Lattice gas on a chain with the infinite-range repulsion 64(1/2)ʳ, altered at short range

Each site of an infinite chain holds at most one classical particle, and every pair at distance r costs V(r) = 64(1/2)ʳ, except that V(2) = 26. Bound the least energy per site, E₀, over all configurations of density θ = 1/4, 2/7, 3/8 or 5/11.

Bounds, including those on the terms of a sum, are rounded outwards (lower ones down, upper ones up). Gaps come from the printed bounds.

Number the particles along the chain. The distance from one to its k-th successor is an integer with mean k/θ. If a potential U is convex, Jensen's inequality says that it costs least when that distance takes only the two nearest integers. Summing over k gives Hubbard's lower bound.

Here V = 32, 26, 8, 4, 2, 1, … is not convex, as its second difference is −12 at r = 2. The greatest convex U below V differs from it in U(2) = 20.

Another bound treats distances below R exactly, by a linear program over the frequencies of R-site windows. The positive tail can be dropped, or kept as a convex potential by extending it linearly inwards. For R = 3 the extension is 16 and 12 at r = 1 and 2, which leaves 16 and 14 for the windows. Hubbard's bound on the convex part is then added to theirs.

At θ = 1/4, k = 1 costs at least U(4) = 4 per particle. Each further step in k adds 4 to the distances, and all those terms add at least 0.2666. The sum, times θ, gives E₀ ≥ 1.0666. Particles at ⌊k/θ⌋ repeat 1000 and have just these distances, at all of which U = V, so they are a ground state, and the same series, rounded up, gives E₀ ≤ 1.0667.

At θ = 2/7, k = 1 to 2 cost at least (U(3) + U(4))/2 = 6 and U(7) = 0.5 per particle. Each further 2 in k adds 7 to the distances, and all those terms add at least 0.0511. The sum, times θ, gives E₀ ≥ 1.8717. Particles at ⌊k/θ⌋ repeat 1001000 and have just these distances, at all of which U = V, so they are a ground state, and the same series, rounded up, gives E₀ ≤ 1.8718.

At θ = 3/8, k = 1 to 3 cost at least (U(2) + 2U(3))/3 = 12, (2U(5) + U(6))/3 ≥ 1.6666 and U(8) = 0.25 per particle. Each further 3 in k adds 8 to the distances, and all those terms add at least 0.0493. The sum, times θ, gives E₀ ≥ 5.2372. The most even pattern, 10100100 repeated, has E ≤ 5.9873. Repeating 1100100100100100 does better, with E ≤ 5.3878. So Hubbard's bound leaves a gap of 2.8% of that energy. The table gives the lower bounds from windows, with their gaps.

R | tail dropped | tail kept
3 | 2.0000 (63%) | 5.2372 (2.8%)
6 | 5.0000 (7.2%) | 5.3622 (0.48%)
8 | 5.3437 (0.82%) | 5.3856 (0.041%)
10 | 5.3671 (0.38%) | 5.3856 (0.041%)

So 5.3856 ≤ E₀ ≤ 5.3878.

At θ = 5/11, k = 1 to 5 cost at least (4U(2) + U(3))/5 = 17.6, (3U(4) + 2U(5))/5 = 3.2, (2U(6) + 3U(7))/5 = 0.7, (U(8) + 4U(9))/5 = 0.15 and U(11) ≥ 0.031 per particle. Each further 5 in k adds 11 to the distances, and all those terms add at least 0.0090. The sum, times θ, gives E₀ ≥ 9.859. The most even pattern, 10101010100 repeated, has E ≤ 12.042. Repeating 11001100100 does better, with E ≤ 10.008. So Hubbard's bound leaves a gap of 1.5%.

R | tail dropped | tail kept
3 | 5.818 (42%) | 9.859 (1.5%)
6 | 9.636 (3.7%) | 9.995 (0.13%)
8 | 9.909 (0.99%) | 9.995 (0.13%)
10 | 9.977 (0.31%) | 10.006 (0.020%)

So 10.006 ≤ E₀ ≤ 10.008.

The linear programs took 0.3 s.